Proving Temple's hypothesis for ¹Σg⁺, ³Σu⁺ and ¹Σu⁺ in two electrons on five charges 3/4 (line, R = 2.5 bohr)

Two electrons move in the continuum around fixed point charges: X(1), X(2), X(3), X(4) and X(5) lie on a line in that order, with spacing R, where R = 2.5. In atomic units Ĥ = h₁ + h₂ + 1/r₁₂, with h = −∇²/2 − (3/4)/r_X(1) − (3/4)/r_X(2) − (3/4)/r_X(3) − (3/4)/r_X(4) − (3/4)/r_X(5). Energies omit the Coulomb energy among the centres, 4·(9/16)/2.5 + 3·(9/16)/5 + 2·(9/16)/7.5 + (9/16)/10 ≈ 1.444. The point group is D∞h, of whose rotations about the z axis only multiples of 45° are used to sort the states. In each of the sectors ¹Σg⁺ (totally symmetric), ³Σu⁺ (transforming like z) and ¹Σu⁺, the levels are E₀ ≤ E₁ ≤ …, with each multiplet counted once. How much repulsion must a bound on E₁ keep for Temple's inequality to bound E₀?

Bounds are rounded outwards (lower ones and ρ down, upper ones up). Gaps and widths come from the printed numbers, and the gaps are rounded up.

For a normalized ψ of K symmetrized correlated Gaussians, λ = ⟨Ĥ⟩ is an upper bound and r = (Ĥ − λ)ψ is the residual. If λ < ρ ≤ E₁, then (Ĥ − E₀)(Ĥ − ρ) ≥ 0, which gives Temple's E₀ ≥ λ − ‖r‖²/(ρ − λ). Even with half its kinetic energy, h is certified to stay above −1.69. So with T the electrons' kinetic energy and any s > 0, Ĥ + c ≥ (T + s)/2 for c = 3.38 + s/2. Dividing the product by Ĥ + c discounts the residual's short wavelengths, and gives the weighted bound E₀ ≥ λ − μ(ρ + c)/(ρ − λ) for a certified μ ≥ 2⟨r|(T + s)⁻¹|r⟩. Both norms are rounded up far enough to cover the rounding of λ.

The states of h below −0.36 are counted by the eigenvalues above 1 of its Birman–Schwinger kernel. Expanding that in 1425 Sturmians, with a bound on the rest, shows that eigenvalue number 24 is at most 0.986, so there are only 23: 5×σg + 4×σu + 3×πu + 2×πg + δg + δu. Gaussian orbitals |i⟩ approximate those, and 2×σg + πg more allow for correlation. Bounds on their residuals prove h ≥ Σ eᵢ|i⟩⟨i| − 0.36(1 − P), where P projects on all 27. These are the main ones used below, with their radius about the centre of charge, their mean inverse distance from each kind of centre (which shows where they sit) and their e:

orbital | √⟨r²⟩ | ⟨1/r_X(1)⟩ | ⟨1/r_X(2)⟩ | ⟨1/r_X(3)⟩ | e
1σg | 2.34 | 0.23 | 0.48 | 0.70 | −1.2186
1σu | 3.45 | 0.31 | 0.52 | 0.35 | −1.0842
2σg | 4.08 | 0.39 | 0.36 | 0.45 | −0.9325
2σu | 4.82 | 0.43 | 0.33 | 0.28 | −0.7594
1πu | 3.5 | 0.19 | 0.30 | 0.36 | −0.7104
3σg | 4.8 | 0.34 | 0.40 | 0.39 | −0.6196
1πg | 4.6 | 0.22 | 0.27 | 0.25 | −0.5927
4σg | 4.6 | 0.18 | 0.24 | 0.32 | −0.5771
4σu | 7.8 | 0.19 | 0.19 | 0.19 | −0.3818

Without repulsion a configuration has its bare energy, the sum of its e. A state with an electron outside P is only known to lie above −1.2186 − 0.36 = −1.5786, a ceiling on every bound from these orbitals. Bazley's projection restores part of the repulsion: by Cauchy–Schwarz, 1/r₁₂ is at least the operator that is (Q r₁₂ Q)⁻¹ on a set Q of configurations and 0 elsewhere, so that replacement lowers every level. A bound is set either by an eigenvalue of the matrix inside Q or by something left outside. Q starts from the lowest two configurations. Each later step adds the lowest one outside if that holds the bound down, and otherwise the one that gains most at that step. The first few give a certificate: with their bare energies D on a diagonal and a rounded matrix M ≥ Q r₁₂ Q, completing squares in D + M⁻¹ − x leaves as many negative ones as there are eigenvalues below x. That is done with the exact M⁻¹ and shown rounded, without terms under 0.0005, and rounding M and x can leave it a little below the table's row for the same configurations. The conclusions use each table's last row, and not these short certificates. Each table also shows how far below λ the two bounds on E₀ fall with that ρ, rounded up.

¹Σg⁺ has 7·8/2 (σg⊗σg) + 4·5/2 (σu⊗σu) + 3·4/2 (πu⊗πu) + 3·4/2 (πg⊗πg) + 1·2/2 (δg⊗δg) + 1·2/2 (δu⊗δu) = 52 configurations. With K = 256 (72 s), λ = −2.1013636, ‖r‖² = 0.00483, s = 0.5, c = 3.63 and μ = 2.01×10⁻⁶.

added to Q | its bare energy | ρ set by | ρ | ρ − λ | Temple gap | weighted gap
nothing |  | (1σu)² | −2.169 | −0.0676364 | no bound | no bound
(1σg)² | −1.2186 − 1.2186 = −2.4372 | 1σg 2σg | −2.152 | −0.0506364 | no bound | no bound
(1σu)² | −1.0842 − 1.0842 = −2.1684 | Q's matrix | −2.107 | −0.0056364 | no bound | no bound
1σg 2σg | −1.2186 − 0.9325 = −2.1511 | Q's matrix | −1.914 | 0.1873636 | 0.0258 | 0.0000185
1σu 2σu | −1.0842 − 0.7594 = −1.8436 | Q's matrix | −1.908 | 0.1933636 | 0.0250 | 0.0000180
(2σg)² | −0.9325 − 0.9325 = −1.8650 | Q's matrix | −1.906 | 0.1953636 | 0.0248 | 0.0000178
1σg 4σg | −1.2186 − 0.5771 = −1.7957 | Q's matrix | −1.904 | 0.1973636 | 0.0245 | 0.0000176
all 52 |  | Q's matrix | −1.896 | 0.2053636 | 0.0236 | 0.0000170

In this order it takes three configurations to lift ρ above λ. For the first three, with x = −1.916:

rows of M | rows of M⁻¹, to four decimals | diagonal of D + M⁻¹ − x
2.97  −0.91  0.89 | 0.3732  0.0591  −0.0614 | −0.1480
−0.91  4.27  −1.42 | 0.0591  0.2745  0.0835 | 0.0221
0.89  −1.42  4.04 | −0.0614  0.0835  0.2904 | 0.0553

The quadratic form is about −0.148(v₁ − 0.399v₂ + 0.415v₃)² + 0.0808(v₃ + 0.729v₂)² + 0.0028v₂². Outside Q nothing is below (2σg)² at −1.8650, so E₁ ≥ −1.916, against the table's −1.914.

³Σu⁺ has 7·4 (σg⊗σu) + 3·3 (πu⊗πg) + 1·1 (δg⊗δu) = 38 configurations. With K = 256 (72 s), λ = −2.07854468, ‖r‖² = 0.00429, s = 0.5, c = 3.63 and μ = 1.32×10⁻⁶.

added to Q | its bare energy | ρ set by | ρ | ρ − λ | Temple gap | weighted gap
nothing |  | 1σu 2σg | −2.017 | 0.06154468 | 0.0698 | 0.00003460
1σg 1σu | −1.2186 − 1.0842 = −2.3028 | 1σu 2σg | −2.017 | 0.06154468 | 0.0698 | 0.00003460
1σu 2σg | −1.0842 − 0.9325 = −2.0167 | 1σg 2σu | −1.978 | 0.10054468 | 0.0427 | 0.00002169
1σg 2σu | −1.2186 − 0.7594 = −1.9780 | Q's matrix | −1.826 | 0.25254468 | 0.0170 | 0.00000943
2σg 2σu | −0.9325 − 0.7594 = −1.6919 | Q's matrix | −1.817 | 0.26154468 | 0.0165 | 0.00000916
1σu 3σg | −1.0842 − 0.6196 = −1.7038 | Q's matrix | −1.815 | 0.26354468 | 0.0163 | 0.00000910
2σu 3σg | −0.7594 − 0.6196 = −1.3790 | Q's matrix | −1.814 | 0.26454468 | 0.0163 | 0.00000907
all 38 |  | Q's matrix | −1.812 | 0.26654468 | 0.0161 | 0.00000901

Dropping the repulsion already gives ρ > λ. For the first three, with x = −1.827:

rows of M | rows of M⁻¹, to four decimals | diagonal of D + M⁻¹ − x
4.69  −1.39  0.75 | 0.2327  0.0512  −0.0268 | −0.2431
−1.39  5.89  −0.81 | 0.0512  0.1850  0.0225 | −0.0047
0.75  −0.81  4.96 | −0.0268  0.0225  0.2093 | 0.0583

The quadratic form is about −0.243(v₁ − 0.211v₂ + 0.110v₃)² + 0.0613(v₃ + 0.274v₂)² + 0.0014v₂². Outside Q nothing is below 1σu 3σg at −1.7038, so E₁ ≥ −1.827, against the table's −1.826.

¹Σu⁺ has 7·4 (σg⊗σu) + 3·3 (πu⊗πg) + 1·1 (δg⊗δu) = 38 configurations. With K = 256 (78 s), λ = −1.9455365, ‖r‖² = 0.00598, s = 0.5, c = 3.63 and μ = 2.80×10⁻⁶.

added to Q | its bare energy | ρ set by | ρ | ρ − λ | Temple gap | weighted gap
nothing |  | 1σu 2σg | −2.017 | −0.0714635 | no bound | no bound
1σg 1σu | −1.2186 − 1.0842 = −2.3028 | 1σg 2σu | −1.978 | −0.0324635 | no bound | no bound
1σu 2σg | −1.0842 − 0.9325 = −2.0167 | Q's matrix | −1.956 | −0.0104635 | no bound | no bound
1σg 2σu | −1.2186 − 0.7594 = −1.9780 | Q's matrix | −1.749 | 0.1965365 | 0.0305 | 0.0000268
1σu 3σg | −1.0842 − 0.6196 = −1.7038 | Q's matrix | −1.744 | 0.2015365 | 0.0297 | 0.0000263
1σg 4σu | −1.2186 − 0.3818 = −1.6004 | Q's matrix | −1.742 | 0.2035365 | 0.0294 | 0.0000260
1πu 1πg | −0.7104 − 0.5927 = −1.3031 | Q's matrix | −1.741 | 0.2045365 | 0.0293 | 0.0000259
all 38 |  | Q's matrix | −1.736 | 0.2095365 | 0.0286 | 0.0000254

In this order it takes three configurations to lift ρ above λ. For the first three, with x = −1.75:

rows of M | rows of M⁻¹, to four decimals | diagonal of D + M⁻¹ − x
2.86  −0.62  0.99 | 0.3831  0.0462  −0.0678 | −0.1697
−0.62  3.47  −1.14 | 0.0462  0.3180  0.0657 | 0.0513
0.99  −1.14  4.82 | −0.0678  0.0657  0.2369 | 0.0089

The quadratic form is about −0.170(v₁ − 0.272v₂ + 0.399v₃)² + 0.0639(v₂ + 0.740v₃)² + 0.0010v₃². Outside Q nothing is below 1σu 3σg at −1.7038, so E₁ ≥ −1.75, against the table's −1.749.

Below, E₀ is enclosed by λ and the smallest gap. Separate Ritz calculations bound E₁ from above. The width of E₀'s enclosure is given relative to the ionization energy (the ion's ground energy, from a separate trial function, less this level's upper bound: −1.218 + 2.101 = 0.883 for ¹Σg⁺, −1.218 + 2.078 = 0.860 for ³Σu⁺, −1.218 + 1.945 = 0.727 for ¹Σu⁺).

sector | leading configurations of E₀ → E₁ (uncertified) | E₀ | width | E₁ | E₁ − E₀
¹Σg⁺ | (1σg)² (67%) → (1σu)² (36%) | [−2.1013806, −2.1013636] | 0.0019% | [−1.896, −1.879] | [0.205, 0.223]
³Σu⁺ | 1σg 1σu (92%) → 1σu 2σg (81%) | [−2.07855369, −2.07854468] | 0.0010% | [−1.812, −1.806] | [0.266, 0.273]
¹Σu⁺ | 1σg 1σu (71%) → 1σg 2σu (32%) | [−1.9455619, −1.9455365] | 0.0035% | [−1.736, −1.713] | [0.209, 0.233]

The lowest triplet is ³Σu⁺, as the same methods give ³Σg⁺ ≥ −1.9168, ³Πu ≥ −1.6802, ³Πg ≥ −1.6126 and at least −1.5786 in every other sector.